The lowest [3,1]D level of four electrons on a many-valley donor of charge 66, by a homotopy in the repulsion

In an isotropic effective-mass model, four electrons with spin and valley labels are bound to a fixed charge Z = 66. In the continuum and in effective hartree, H = Σᵢ(pᵢ²/2 − 66/rᵢ) + Σᵢ<ⱼ 1/rᵢⱼ. The sector [3,1]D has an orbital function of Young symmetry [3,1] (three electrons can share an orbital, but not four), L = 2 and even parity, with multiplets at E₁ ≤ E₂ ≤ …. Enclose E₁, starting from the fact that E₃ and the levels below it are at least what they would be without repulsion.

Bounds on energies are rounded outwards (lower ones down, upper ones up), with the limit on Z rounded down. Gaps and distances come from the printed numbers.

In lengths 1/Z, H/Z² = H₀ + λV, where H₀ is hydrogenic, V is the repulsion and λ = 1/Z. As V ≥ 0, each level eₖ(λ) rises with λ, so a lower bound proved at one λ holds at all larger ones. Near λ = 0:
k | configuration | eₖ(0) | slope
1 | 1s³3d | −14/9 ≥ −1.55556 | 2.2078
2 | 1s³4d | −49/32 ≥ −1.53125 | 2.0622
3 | 1s³5d | −38/25 ≥ −1.52000 | 1.9948

Temple's inequality needs a lower bound on e₂ above the trial energy. To first order, e₁ passes e₂(0) at Z = 2.2078/0.02431 = 90.8. So we start higher, from ρ = e₃(0), and raise λ, if there's room, until the level beneath has nearly reached ρ. The Lehmann–Goerisch method, in ball arithmetic, then bounds all levels under ρ from below, and the best bound so far on the top one is the next ρ. The trial functions are sums of Gaussians exp(−Σ aᵢⱼ rᵢ·rⱼ) times (uₓ + iu_y)(vₓ + iv_y), with u and v linear in the rᵢ, projected on [3,1]D.

1. λ = 0.00493, with ρ = −1.52000 ≤ e₃. First order would put e₂ at −1.5211. With 280 Gaussians (320 s) the Ritz values are −1.54470 and −1.52110, and the lower bounds −1.54472 and −1.52167. The top Ritz value is 0.00110 below ρ, and the new bound on e₂ is 0.00057 below that.

So E₂ ≥ −1.52167Z² for every Z ≤ 202. The chain has kept 85% of the distance from e₂(0) to e₃(0). With this ρ, one vector of 240 Gaussians, reoptimized for each Z, gives the following, where gaps are relative to the upper bound's rise above e₁(0).
Z | e₁ ≤ | distance below ρ | e₁ ≥ | gap
66 | −1.522402 | 0.000732 | −1.522789 | 1.2%
67 | −1.522892 | 0.001222 | −1.523124 | 0.71%
68 | −1.523369 | 0.001699 | −1.523534 | 0.51%
70 | −1.524280 | 0.002610 | −1.524388 | 0.35%

For Z = 66, multiplying by 4356 gives −6633.27 ≤ E₁ ≤ −6631.58 and E₂ − E₁ ≥ 3.1. The bare e₂(0) would have been 0.0088 too low. No such chain can start above H₀'s continuum, which is no higher than −3/2 in this sector. To first order e₁ gets there at Z = 40.